Consistent marginals for the spin-½ compass comb

Each cell n ∈ ℤ has spins aₙ and bₙ of length ½ (ħ = 1), and

H = Σₙ [−aˣₙaˣₙ₊₁ + 1.5 aᶻₙbᶻₙ].

Bound the ground-state energy per cell, e, by requiring a cluster's density matrix to look translation invariant.

Gaps and percentages come from the printed, rounded numbers.

On the consecutive sites a₁, b₁, a₂, b₂, a₃, b₃, a₄ (written a₁…a₄), sharing each term equally among its copies gives

K = −(1/3) (aˣ₁aˣ₂ + aˣ₂aˣ₃ + aˣ₃aˣ₄) + (1/2) (aᶻ₁bᶻ₁ + aᶻ₂bᶻ₂ + aᶻ₃bᶻ₃),

whose translates add up to H. The sectors of K begin at −0.43190 for even parity of the number of steps down from all spins up and −0.43190 for odd. So e ≥ −0.43190 (bounds are verified and rounded outwards). Averaged over translations, the true state has the same reduced density matrix (marginal) on a₁…a₃ and a₂…a₄, and minimizing ⟨K⟩ under that condition raises the bound to −0.42251. To see what matters, each row below requires one more operator to have the same mean on all its copies in the cluster. Each was picked for its gain and simplicity, from up to 13 tried at that step.

operator | copies' means in the previous optimal density matrix | e ≥ | part of the full gain so far
aᶻₙbᶻₙ | −0.233, −0.212, −0.188 | −0.42541 | 69%
aˣₙaˣₙ₊₁ | 0.115, 0.087, 0.122 | −0.42251 | 100%

The multipliers of these conditions add terms that cancel between translates. Rounded, they give the certificate

K′ = −0.3 aˣ₁aˣ₂ − 0.5 aˣ₂aˣ₃ − 0.2 aˣ₃aˣ₄ + 0.1 aᶻ₁bᶻ₁ + 0.8 aᶻ₂bᶻ₂ + 0.6 aᶻ₃bᶻ₃.

The sectors of K′ begin at −0.422681 for even parity and −0.422681 for odd. So e ≥ −0.42269. The last row's −0.42251 uses the multipliers before rounding, in a separate certificate.

Matrix-product states of bond dimension χ give e ≤ −0.4179 (χ = 2 to 32). The best product state found has −0.3906, so the correlation energy is about 0.0273. The table's three lower bounds impose no condition, equal means for the terms of H, and equal marginals. The gap from the third to −0.4179 is given relative to the correlation energy.

best cluster tried of each length | states | no condition | terms of H | marginals | gap | time
a₁b₁a₂ | 8 | −0.451 | −0.451 | −0.451 | 121% | 0.2 s
a₁…b₂ | 16 | −0.451 | −0.451 | −0.451 | 121% | 0.01 s
a₁…a₃ | 32 | −0.438 | −0.429 | −0.429 | 41% | 0.02 s
a₁…b₃ | 64 | −0.437 | −0.429 | −0.429 | 41% | 0.03 s
a₁…a₄ | 128 | −0.43190 | −0.42251 | −0.42251 | 17% | 0.09 s
a₁…b₄ | 256 | −0.4312 | −0.42251 | −0.42251 | 17% | 0.6 s

Hence −0.42251 ≤ e ≤ −0.4179. The lower bound comes from the marginals on a₁…a₄, by a separate certificate that is not printed. On a₁…b₄, operators outside H add nothing to the digits of −0.42251.

uncertified mean | optimum on 7 spins | on 8 | trial state
aˣₙaˣₙ₊₁ | 0.104 | 0.104 | 0.089
aᶻₙbᶻₙ | −0.212 | −0.212 | −0.219

With coefficient g on O = aᶻₙbᶻₙ, equal marginals within a₁…a₄ and freshly optimized trial states with χ ≤ 16 give:

g | e ≥ | e ≤ | product state | gap | ⟨O⟩ at the optimum | in the trial state
0.375 | −0.25924 | −0.25886 | −0.25879 | 543% | −0.051 | −0.048
0.75 | −0.2911 | −0.2866 | −0.2852 | 321% | −0.120 | −0.102
1.5 | −0.42251 | −0.4179 | −0.3906 | 17% | −0.212 | −0.219
2.25 | −0.5923 | −0.5906 | −0.5625 | 6.0% | −0.235 | −0.237
3 | −0.77168 | −0.77098 | −0.75000 | 3.3% | −0.242 | −0.243